Choosing moments to bound the energy of 1,8-naphthoquinodimethane in the Hubbard model

The molecule is C₁₂H₁₀, with the SMILES [CH2]c1cccc2cccc([CH2])c12. Its 12 carbons, numbered in that order, have one π orbital each, and the 13 bonds are 1–2–…–11, 2–12, 6–12 and 10–12. The Hamiltonian is H = −t Σ hᵢⱼ + U Σ nᵢ↑nᵢ↓, where hᵢⱼ = Σσ (c†ᵢσ cⱼσ + h.c.) hops along a bond. Here t = 1 and U = 2, so energies are in units of t.

E₀ is the lowest energy of this finite lattice model with 12 π electrons. Which of 11 families of constraints raise a lower bound on it most cheaply?

Bounds are rounded outwards (lower ones down, upper ones up), and in the table of candidates, shares between 1.5% and 2% are rounded down. Unless stated otherwise, gaps and percentages come from the printed numbers.

The Hückel levels are ±2.394, ±1.732, ±1.506, ±1 (twice) and 0 (twice), so 12 free electrons leave an open shell, with two in the two orbitals at 0, at a total of −15.26. With the interaction, the best determinant found, with Sᶻ = 1, gives E₀ ≤ −9.811, and a Lanczos vector of spin 1 over 853,776 determinants gives E₀ ≤ −10.424. Their difference, 0.613, serves as the correlation energy.

A ground state makes the matrix ⟨A†B⟩ positive semidefinite for A, B in any list of operators, and has ⟨A†(Σnᵢ − 12)⟩ = 0, so the least ⟨H⟩ under these conditions is a lower bound. The first list has 1, cᵢσ, nᵢ, nᵢ↑nᵢ↓, cᵢ↑cᵢ↓, the spins Sᵢ and their adjoints. Averaging over spin rotations, particle–hole conjugation and the symmetry (1↔11, 2↔10, 3↔9, 4↔8, 5↔7) leaves 169 unknown moments, and the bound is −15.265, which up to rounding is no better than dropping the interaction. No state has the optimal moments found. They make atom 2 empty, single and double with probabilities p₀ = 0.000, p₁ = 1.000 and p₂ = 0.000, for which Cauchy–Schwarz limits √(⟨h₁₂⟩² + ⟨h₂₃⟩² + ⟨h₂,₁₂⟩²) to √(8p₁)(√p₀ + √p₂) = 0.00, yet they have √(1.329² + 1.047² + 0.939²) = 1.93.

At atom 2 the equations of motion are
  [c₂↑, H] = −c₁↑ − c₃↑ − c₁₂↑ + 2n₂↓c₂↑,
  [n₂↓c₂↑, H] = 2n₂↓c₂↑ − (n₂↓c₁↑ − S⁻₂c₁↓ + c†₁↓c₂↑c₂↓) − (n₂↓c₃↑ − S⁻₂c₃↓ + c†₃↓c₂↑c₂↓) − (n₂↓c₁₂↑ − S⁻₂c₁₂↓ + c†₁₂↓c₂↑c₂↓).
They suggest some of these 11 candidates, each taken together with adjoints, spin-rotated images and i ↔ j:
- Hubbard operators: nᵢ↓cᵢ↑ on the 12 atoms
- bond hops: c†ᵢσ cⱼσ′ on the 13 bonds
- bond pairs: cᵢσ cⱼσ′ on the 13 bonds
- spin-dressed electrons: Sᶻᵢcⱼ↑ + S⁻ᵢcⱼ↓ on the 13 bonds
- charge-dressed electrons: nᵢcⱼ↑ on the 13 bonds
- pair-dressed holes: c†ⱼ↓cᵢ↑cᵢ↓ on the 13 bonds
- exchange operators: Sᵢ·Sⱼ on the 13 bonds
- distant spin dressings: Sᶻᵢcₖ↑ + S⁻ᵢcₖ↓ on the 18 pairs i, k two bonds apart
- two-site density matrices: ρ ⪰ 0 on the 13 bonds
- three-site density matrices: ρ ⪰ 0 on the 18 connected triples
- stationarity conditions: ⟨[H, A†B]⟩ = 0, true of any eigenstate, for A and B of the form cᵢ↑ or nᵢ↓cᵢ↑

Each round tries every candidate left. The table gives the share of the remaining gap that it closes, and in brackets the moments that it adds. Of those that close at least 2% and a third of the round's largest share, the best per added moment is kept. A row ends when its family is kept. We stop after six rounds. Figures for sets whose bounds aren't printed use unrounded values.

candidate | round 1 | round 2 | round 3 | round 4 | round 5 | round 6
Hubbard operators | 85% (49)
bond hops | 73% (223) | 0% (223) | 3% (213) | 1% (195) | 1% (185) | 0.4% (175)
bond pairs | 39% (84) | 0% (84) | 0% (74) | 0% (74) | 0% (64) | 1% (64)
spin-dressed electrons | 0% (142) | 59% (200)
charge-dressed electrons | 54% (142) | 18% (200) | 5% (320) | 7% (470)
pair-dressed holes | 43% (127) | 8% (192) | 3% (330) | 5% (480) | 22% (590) | 18% (544)
exchange operators | 0% (107) | 0% (107) | 0% (107) | 0% (107) | 0% (107) | 0% (79)
distant spin dressings | 0% (229) | 34% (315) | 28% (513)
two-site density matrices | 28% (7) | 0% (0) | 0% (0) | 0.1% (0) | 0.1% (0) | 0% (0)
three-site density matrices | 62% (341) | 10% (316) | 12% (270) | 3% (252) | 11% (206)
stationarity conditions | 0% (62) | 0% (45) | 1.5% (45) | 0.3% (45) | 1% (45) | 3% (35)

round | added | moments | largest block | seconds for the kept set | E₀ ≥ | gap/correlation energy
1 | Hubbard operators | 218 | 14 | 0.03 | −11.143 | 117%
2 | spin-dressed electrons | 418 | 28 | 0.07 | −10.716 | 48%
3 | distant spin dressings | 931 | 46 | 0.3 | −10.634 | 34%
4 | charge-dressed electrons | 1401 | 60 | 0.9 | −10.619 | 32%
5 | three-site density matrices | 1607 | 60 | 1.7 | −10.598 | 28%
6 | pair-dressed holes | 2151 | 74 | 3.3 | −10.566 | 23%

The spin-dressed electrons work together with the Hubbard operators: they raise the bound by under 0.001 in round 1, but by 0.427 in round 2. Once the Hubbard operators are in, the gain from bond hops falls from 3.552 to under 0.001. Leaving one family out of the final set multiplies its gap by 2.6 (Hubbard operators), 2.1 (spin-dressed electrons), 1.35 (distant spin dressings), 1.17 (charge-dressed electrons), 1.07 (three-site density matrices) and 1.23 (pair-dressed holes).

Here are some uncertified moments of the optima found, beside the symmetry-averaged trial state's. Spin correlations are left out where the energy needn't fix them yet.

moment | round 1 | round 2 | round 6 | trial state
⟨n₁↑n₁↓⟩ | 0.077 | 0.095 | 0.100 | 0.103
⟨n₂↑n₂↓⟩ | 0.172 | 0.178 | 0.187 | 0.192
⟨n₃↑n₃↓⟩ | 0.131 | 0.153 | 0.162 | 0.170
⟨n₄↑n₄↓⟩ | 0.157 | 0.166 | 0.175 | 0.180
⟨n₅↑n₅↓⟩ | 0.132 | 0.155 | 0.161 | 0.171
⟨n₆↑n₆↓⟩ | 0.169 | 0.182 | 0.191 | 0.196
⟨n₁₂↑n₁₂↓⟩ | 0.146 | 0.170 | 0.181 | 0.190
⟨h₁₂⟩ | 1.244 | 1.174 | 1.162 | 1.149
⟨h₂₃⟩ | 1.010 | 1.032 | 1.043 | 1.059
⟨h₂,₁₂⟩ | 0.911 | 0.929 | 0.941 | 0.931
⟨h₃₄⟩ | 1.260 | 1.253 | 1.257 | 1.246
⟨h₄₅⟩ | 1.244 | 1.257 | 1.255 | 1.279
⟨h₅₆⟩ | 1.039 | 1.038 | 1.042 | 1.033
⟨h₆,₁₂⟩ | 1.033 | 1.045 | 1.047 | 1.065
⟨S₁·S₂⟩ | – | −0.264 | −0.245 | −0.233
⟨S₂·S₃⟩ | – | −0.203 | −0.175 | −0.174
⟨S₂·S₁₂⟩ | – | −0.166 | −0.136 | −0.128
⟨S₃·S₄⟩ | – | −0.272 | −0.259 | −0.244
⟨S₄·S₅⟩ | – | −0.272 | −0.259 | −0.256
⟨S₅·S₆⟩ | – | −0.187 | −0.174 | −0.160

With the multipliers checked in interval arithmetic, the families kept give −10.566 ≤ E₀ ≤ −10.424. For other values of U, here is the bracket with the first list and Hubbard operators, and the share of it that one more family closes.

U | 1 | 4 | 8 | 16
E₀ ≤ | −12.643 | −7.176 | −4.071 | −2.116
E₀ ≥ | −12.991 | −8.462 | −5.483 | −3.082
bond hops | 0% | 0.1% | 0.3% | 0.2%
bond pairs | 0% | 0% | 0% | 0%
spin-dressed electrons | 61% | 53% | 53% | 56%
charge-dressed electrons | 13% | 20% | 19% | 16%
pair-dressed holes | 9% | 6% | 5% | 2%
exchange operators | 0% | 0% | 0% | 0%
distant spin dressings | 43% | 25% | 18% | 10%
two-site density matrices | 0% | 0% | 0% | 0%
three-site density matrices | 6% | 17% | 27% | 35%
stationarity conditions | 0% | 0% | 0% | 0%